P–D stretches of (fluoromethyl)phosphine, deuterated, with 3 quanta

In (fluoromethyl)phosphine (SMILES FCP), with the dihedral F–C–P–(lone pair) near 180°, take 2 P–D bonds that share their P atom (with D in place of H), namely those of the PD₂ group, and no other motion. With Δrᵢ a bond's extension and Morse parameters a = 1.62 Å⁻¹, let xᵢ = aᵢΔrᵢ ∈ ℝ, pᵢ = −i∂/∂xᵢ and yᵢ = 1 − exp(−xᵢ). Masses, angles and B3LYP/def2-SVP force constants, rounded, give in cm⁻¹

H = 23.4(p₁² + p₂²) − 0.2p₁p₂ + 31600(y₁² + y₂²) − 100y₁y₂.

With eigenvalues E₀ ≤ E₁ ≤ … counted by multiplicity, enclose the cluster E₆ to E₉, in which the bonds share 3 quanta. All claims are about this model, not about experiment.

Bounds, including derived ones and the highest Ritz value, are rounded outwards (lower ones down, upper ones up), and the fraction paid for each cross term is rounded up. Percentages come from the printed numbers.

Uncoupled, the Morse levels are 1719.814(v + ½) − 23.4(v + ½)². In products of those states the cluster's diagonal energies are 6586.6 for |30⟩, |03⟩; 6680.1 for |21⟩, |12⟩. Moving one quantum gives elements such as ⟨30|H|21⟩ = −8.0 and ⟨21|H|12⟩ = −9.3; for harmonic bonds 1 and 2 with a single quantum it would be −0.1·36.75 − 50/36.75 = −5.0, where 36.75 is √(31600/23.4). The eigenvalues of this block are the usual local-mode estimate, and are not bounds.

To count levels, pay for each cross term out of its two squares (2|ab| ≤ a² + b²). That leaves 0.995 of the pᵢ² terms and 0.998 of the yᵢ² terms, so H is at least a sum of Morse oscillators with levels 1713.793(v + ½) − 23.283(v + ½)². It gives E₆ ≥ 6564.1, which is 21.7 too low. But it has just 10 states with at most 3 quanta, and the lowest of the others, |04⟩, proves E₁₀ ≥ 8091.6.

That is 1402 above the highest Ritz value in those 10 products, 6689.93, so Temple's inequality, with that Ritz vector's variance, gives E₉ ≥ 6689.89. For the other levels it would divide by spacings inside the cluster. Lehmann's method needs only the outer gap: if (H − λ)(H − 8091.6) is negative on a j-dimensional space, then E_(10−j) > λ. The table gives the distance between Lehmann's and Ritz's bounds before rounding (but with their floating-point margins), for three levels and for the widest in the cluster, which is also given relative to the cluster's spread of 104.

quanta in the basis | functions | E₀ | E₆ | E₉ | widest | widest/spread | time
≤ 3 | 10 | 2.4×10⁻⁶ | 0.015 | 0.025 | 0.029 | 0.028% | 20 ms
≤ 5 | 21 | 3.7×10⁻⁸ | 0.0013 | 0.00091 | 0.0028 | 0.0027% | 30 ms
≤ 7 | 36 | 3.4×10⁻⁸ | 1.4×10⁻⁵ | 5.9×10⁻⁶ | 2.3×10⁻⁵ | 2.2×10⁻⁵% | 30 ms
≤ 9 | 55 | 4.6×10⁻⁸ | 2.1×10⁻⁷ | 8.8×10⁻⁸ | 2.7×10⁻⁷ | 2.6×10⁻⁷% | 50 ms

The best enclosures are 1708.09387 ≤ E₀ ≤ 1708.09388 and the following. The last column is the Ritz state's weight on products with all quanta in one bond, uncertified.

level | enclosure | block's eigenvalue | which is | weight
E₆ | [6585.81766, 6585.81767] | 6585.82337 | too high | 0.99
E₇ | [6586.03783, 6586.03784] | 6586.04488 | too high | 0.99
E₈ | [6671.60977, 6671.60978] | 6671.6210 | too high | 0.01
E₉ | [6689.90978, 6689.90979] | 6689.91926 | too high | 0.01

The same calculation encloses the lower clusters. The lowest 2 levels of a cluster span [9.6599, 9.6600] with 1 quantum, [2.0960, 2.0961] with 2 and [0.22016, 0.22018] with 3. So for these P–D bonds the span provably shrinks from 1 to 3 quanta.

Gaps and ratios use the printed bounds unless stated. Intermediate decimals and uncertified values are each rounded from full precision.